18 spin-polarized electrons on Haldane's sphere at 2l = 27 with V₁, V₃, V₅ and V₇ repulsion

N = 18 spin-polarized electrons share the 28 orbitals of one Landau level on a sphere, a finite shell with l = 27/2. That is the value 2l = (5/3) N − 3 of the Read–Rezayi ν = 3/5 state. With n_m the number of pairs of angular momentum 2l − m (m odd), and Haldane's pseudopotentials V_m as coefficients,
H = n₁ + 0.6 n₃ + 0.4 n₅ + 0.2 n₇.
Bound the ground-state energy E.

Bounds are rounded outwards (lower ones down, upper ones up), and the certificate's constant down. Gaps come from the printed numbers.

The 14 numbers n_m ≥ 0 sum to 153. Spread evenly over the pair states they give 43.96, the mean energy of all 1.3×10⁷ states. The occupations 0011111111100000011111111100 of the L_z orbitals give E ≤ 41.22. An unrestricted determinant (0.1 s) gives E ≤ 40.94. The best vector in 246,448 occupation states (53 s) gives E ≤ 40.27. Gaps to the best upper bound are given as shares of the 3.69 gained below that mean.

Minimizing ⟨H⟩ over mean n_m, under conditions that every state obeys, bounds E from below. The rank-k density multipole has the square G_k = 18 + 2 Σ R_k(m) n_m ≥ 0, where the 6j symbol in R_k(m) = 28(−1)^m{27/2 27/2 27−m; 27/2 27/2 k} makes it a polynomial in x = (27 − m)(28 − m)/391.5 − 1: R₁ = x, R₂ = (783 x² + 2 x − 261)/520. The ten holes form h_m = n_m − (2/7) w_m ≥ 0 pairs in a channel of w_m states, so n₁ ≥ 106/7, n₃ ≥ 14, n₅ ≥ 90/7 and so on.
With G₁ alone, the minimum 9.41 has n₃ = 675/43 and n₉ ≈ 137.30, where R₁ ≈ 0.533, −0.126 and G₁ = 0. Dually, with rounded multipliers, every V_m ≥ 0.1150 + 0.9105 R₁, and Σ R_k n_m ≥ −9, so E ≥ 153·0.1150 − 9·0.9105 ≥ 9.40.
With G₁ and G₂ alone, the minimum 32.23 has n₃ ≈ 53.72, n₉ ≈ 70.60 and n₂₇ ≈ 28.68, where R₂ ≈ −0.073, −0.478, 1.000 and G₁ = G₂ = 0. Dually, again with rounded multipliers, every V_m ≥ 0.2731 + 0.6677 R₁ + 0.3945 R₂, so E ≥ 153·0.2731 − 9·1.0622 ≥ 32.22.
With G₁, …, G₃ alone, the minimum 32.78 has n₁ ≈ 27.26, n₃ ≈ 9.22, n₉ ≈ 92.72 and n₂₇ ≈ 23.80, where R₃ ≈ 0.072, −0.424, 0.181, −1.000 and G₁ = G₂ = G₃ = 0.
With G₁, …, G₅ alone, the minimum 35.04 has n₁ ≈ 13.78, n₃ ≈ 35.43, n₉ ≈ 67.44, n₁₉ ≈ 28.38 and n₂₁ ≈ 7.96, where R₅ ≈ −0.416, −0.029, −0.207, 0.386, 0.100 and G₁ = G₂ = G₃ = G₅ = 0.
Each row gives the bound, and the multipole that its minimum violates most, both from unrounded n_m.
conditions | E ≥ | gap | worst multipole | time
G_k, k ≤ 1 | 9.41 | 836% | G₂ = −116 | <1 ms
G_k, k ≤ 2 | 32.23 | 218% | G₁₃ = −84 | <1 ms
G_k, k ≤ 3 | 32.78 | 203% | G₅ = −91 | <1 ms
G_k, k ≤ 4 | 32.78 | 203% | G₅ = −91 | <1 ms
G_k, k ≤ 5 | 35.04 | 142% | G₆ = −36 | 1 ms
G_k, k ≤ 6 | 35.88 | 119% | G₉ = −49 | 1 ms
G_k, k ≤ 8 | 35.88 | 119% | G₉ = −49 | 1 ms
G_k, k ≤ 10 | 37.74 | 69% | G₁₁ = −25 | 2 ms
G_k, k ≤ 12 | 37.82 | 66% | G₁₃ = −16 | 3 ms
G_k, k ≤ 16 | 38.28 | 54% | G₂₁ = −3.7 | 7 ms
G_k, k ≤ 20 | 38.28 | 54% | G₂₁ = −3.7 | 8 ms
G_k, k ≤ 27 | 38.41 | 50% | all ≥ 0 | 9 ms
all G_k, holes | 38.88 | 38% | all ≥ 0 | 10 ms

A rounded certificate for the full linear program subtracts
0.3196 G₁ + 0.1813 G₂ + 0.0079 G₃ + 0.0184 G₅ + 0.019 G₉ + 0.0317 G₁₀ + 0.0212 G₁₃ + 0.0084 G₁₄ + 0.0341 G₁₉ + 0.0361 G₂₀ + 0.0363 h₁ + 0.0176 h₅ + 0.0767 h₁₅
from H, leaving the constant −10.87478 and pair energies ≥ 0.32517. So E ≥ 153·0.32517 − 10.87478 ≥ 38.87. The best trial state's excess of 1.40 over that sits, by unrounded values, in G₁₉ (13%), G₂₀ (12%), G₂ (12%), h₁₅ (11%), G₅ (11%) and G₁₀ (11%), with the other 30% in smaller terms. The unrounded certificate, which isn't printed, proves the stronger 38.88.

For cubic O, O†O + OO† has no three-body part, so it constrains the n_m too. Its positivity for O = a†a†a† (T1: 36 blocks up to 5×5, 50 ms) leaves the bound as it is. Adding O = a†a†a (T2: 40 blocks up to 14×14, 0.1 s) gives 39.90 (gap 10%). In all, 39.90 ≤ E ≤ 40.27, with the lower bound from the run with T2, whose own certificate isn't printed.

The mean n_m for m ≤ 19 at each optimum, and the structure factor from all the unrounded n_m (uncertified):
m | x | spread evenly | linear program | + T1, T2 | best trial
1 | 0.79 | 21.45 | 15.14 | 15.81 | 15.98
3 | 0.53 | 19.83 | 26.48 | 25.36 | 24.37
5 | 0.29 | 18.21 | 12.86 | 14.84 | 15.99
7 | 0.07 | 16.60 | 13.58 | 14.71 | 16.37
9 | −0.13 | 14.98 | 28.54 | 20.86 | 17.79
11 | −0.31 | 13.36 | 11.64 | 14.81 | 14.43
13 | −0.46 | 11.74 | 9.18 | 10.83 | 11.09
15 | −0.60 | 10.12 | 7.14 | 7.44 | 9.22
17 | −0.72 | 8.50 | 6.85 | 7.88 | 8.42
19 | −0.82 | 6.88 | 8.16 | 7.79 | 7.46
G_k/18 for k = 1, …, 12, linear program: 0, 0, 0, 0.98, 0, 0.41, 1.51, 1.15, 0, 0, 0.28, 0.51.
+ T1, T2: 0.01, 0.05, 0.19, 0.57, 0.29, 0.48, 1.39, 0.66, 0.31, 0.18, 0.25, 0.27.
Best trial: 0.00, 0.05, 0.21, 0.47, 0.45, 0.60, 1.05, 0.70, 0.39, 0.26, 0.23, 0.24.

Adding ⟨H⟩ ≤ 40.27 and extremizing each quantity proves that every ground state has 15.14 ≤ ⟨n₁⟩ ≤ 19.71, 16.42 ≤ ⟨n₃⟩ ≤ 27.37, 6.89 ≤ ⟨G₇⟩ ≤ 27.51 and G₁ ≤ 1.30. As L(L + 1) = 195.75 G₁, its angular momentum is L ≤ 15, out of a possible 90.